Gd²³⁺ with a weaker or stronger exclusion principle

Gd²³⁺ (niobium-like gadolinium) has 41 electrons and a fixed nucleus, with H = Σᵢ(−½∇ᵢ² − 64/rᵢ) + W (continuum, nonrelativistic, atomic units), where W sums 1/rᵢⱼ over 820 pairs. Suppose that the electrons were fermions with g spin states: g = 2 is the real case, and g = 41 has the same lowest energy as bosons. Bound the lowest energy E(g) for g = 1, 2, 3, 6, 12 and 41.

Bounds on energies and on their ratios are rounded outwards (lower ones down, upper ones up). Gaps and percentages come from the printed numbers.

Without W, shell n holds gn² particles at −2048/n²:

g | shell populations | Σ 1/(2n²) | E(g) ≥
1 | 1, 4, 9, 16, 11 | 111/50 | −9094
2 | 2, 8, 18, 13 | 109/32 | −13952
3 | 3, 12, 26 | 40/9 | −18205
6 | 6, 24, 11 | 119/18 | −27080
12 | 12, 29 | 77/8 | −39424
41 | 41 | 41/2 | −83968

Smearing the 41 electrons to Gaussians of width s lowers their repulsion, and their difference from a screening charge (charges q shaped like exp(−r²/a²)) has a positive Coulomb energy. Dropping that square gives Onsager's inequality W ≥ Σᵢu(rᵢ) − D, with u(r) = maxₛ[Σq erf(r/√(a² + s²))/r − 1/(√(2π)s)] and D = ΣΣqq′/√(π(a² + a′²)). That leaves independent electrons, whose lowest levels we add up. This holds for every g, with g(2l + 1) places in each level of −½∇² − 64/r + u.

For g = 1, (q, a) = (1.9, 0.038), (6.3, 0.11), (16.2, 0.29), (16.5, 0.69) gives D ≤ 1928.44 and, per electron, the lower bounds 1s −1869.67, 2s −364.07, 2p³ −357.62, 3s −115.60, 3p³ −111.91, 3d⁵ −104.61, 4s −46.33, 4p³ −44.37, 4d⁵ −40.57, 4f⁷ −35.21, 5s −22.97, 5p³ −21.99, 5d⁵ −20.13, 5f² −17.62, so E(1) ≥ −5134.57 − 1928.44 ≥ −7064. Hartree–Fock for 1s 2s 2p³ 3s 3p³ 3d⁵ 4s 4p³ 4d⁵ 4f⁷ 5s 5p³ 5d⁵ 5f² gives E(1) ≤ −6969.

For g = 2, (q, a) = (1.7, 0.023), (5.5, 0.065), (16.6, 0.17), (17.2, 0.46) gives D ≤ 3002.07 (the unrounded sum of self-energies near 50.1, 186, 647, 257 and cross terms near 153, 186, 71.6, 566, 230, 657) and, per electron, the lower bounds 1s² −1777.67, 2s² −309.22, 2p⁶ −296.93, 3s² −89.59, 3p⁶ −83.91, 3d¹⁰ −73.05, 4s² −36.11, 4p⁶ −33.73, 4d⁵ −29.39, so E(2) ≥ −7790.05 − 3002.07 ≥ −10793. Hartree–Fock for [Kr] 4d⁵ gives E(2) ≤ −10594.

For g = 3, (q, a) = (2.3, 0.02), (8.7, 0.065), (15.5, 0.18), (14.4, 0.28) gives D ≤ 4128.76 and, per electron, the lower bounds 1s³ −1699.52, 2s³ −267.25, 2p⁹ −250.24, 3s³ −71.24, 3p⁹ −64.50, 3d¹⁴ −52.01, so E(3) ≥ −9674.83 − 4128.76 ≥ −13804. Hartree–Fock for 1s³ 2s³ 2p⁹ 3s³ 3p⁹ 3d¹⁴ gives E(3) ≤ −13503.

For g = 6, (q, a) = (2.9, 0.015), (4, 0.034), (20.4, 0.087), (13.6, 0.27) gives D ≤ 6180.86 and, per electron, the lower bounds 1s⁶ −1542.72, 2s⁶ −211.23, 2p¹⁸ −184.30, 3s⁶ −60.77, 3p⁵ −53.20, so E(6) ≥ −14471.72 − 6180.86 ≥ −20653. Hartree–Fock for 1s⁶ 2s⁶ 2p¹⁸ 3s⁶ 3p⁵ gives E(6) ≤ −20124.

For g = 12, (q, a) = (3.3, 0.012), (7.1, 0.024), (15.4, 0.078), (15.2, 0.14) gives D ≤ 9203.31 and, per electron, the lower bounds 1s¹² −1363.40, 2s¹² −163.62, 2p¹⁷ −131.71, so E(12) ≥ −20563.31 − 9203.31 ≥ −29767. Hartree–Fock for 1s¹² 2s¹² 2p¹⁷ gives E(12) ≤ −28900.

For g = 41, (q, a) = (5.2, 0.01), (22.3, 0.022), (13.4, 0.044) gives D ≤ 25735.71 (the unrounded sum of self-energies near 1079, 9018, 1628 and cross terms near 5414, 1743, 6854) and, per electron, the lower bounds 1s⁴¹ −769.73, so E(41) ≥ −31558.93 − 25735.71 ≥ −57295. Hartree–Fock for 1s⁴¹ gives E(41) ≤ −54838. By hand, 41 copies of exp(−ζr) with ζ = 64 − 5 × 40/16 = 51.5 give −41ζ²/2 ≤ −54371.

Each gap, split by evaluating the steps in the determinant, against its exchange and self-interaction energy X (uncertified):

g | gap | gap/upper bound's size | smearing loss | dropped square | the rest | X | gap/X
1 | 95 | 1.4% | 35 | 58 | 2 | 168 | 0.57
2 | 199 | 1.9% | 87 | 109 | 3 | 212 | 0.94
3 | 301 | 2.2% | 135 | 163 | 3 | 250 | 1.2
6 | 529 | 2.6% | 235 | 290 | 4 | 308 | 1.7
12 | 867 | 3.0% | 376 | 483 | 8 | 384 | 2.3
41 | 2457 | 4.5% | 979 | 1454 | 24 | 635 | 3.9

Thomas–Fermi theory would make E proportional to g^(2/3), which ratios of the bounds can test.

g | (g/2)^(2/3) | E(g)/E(2), certified | that scaling is
1 | 0.630 | 0.645 to 0.667 | too small
3 | 1.310 | 1.251 to 1.304 | too large
6 | 2.080 | 1.864 to 1.950 | too large
12 | 3.302 | 2.677 to 2.810 | too large
41 | 7.490 | 5.080 to 5.409 | too large

So the exclusion principle costs Gd²³⁺ between 44045 and 46701 hartree.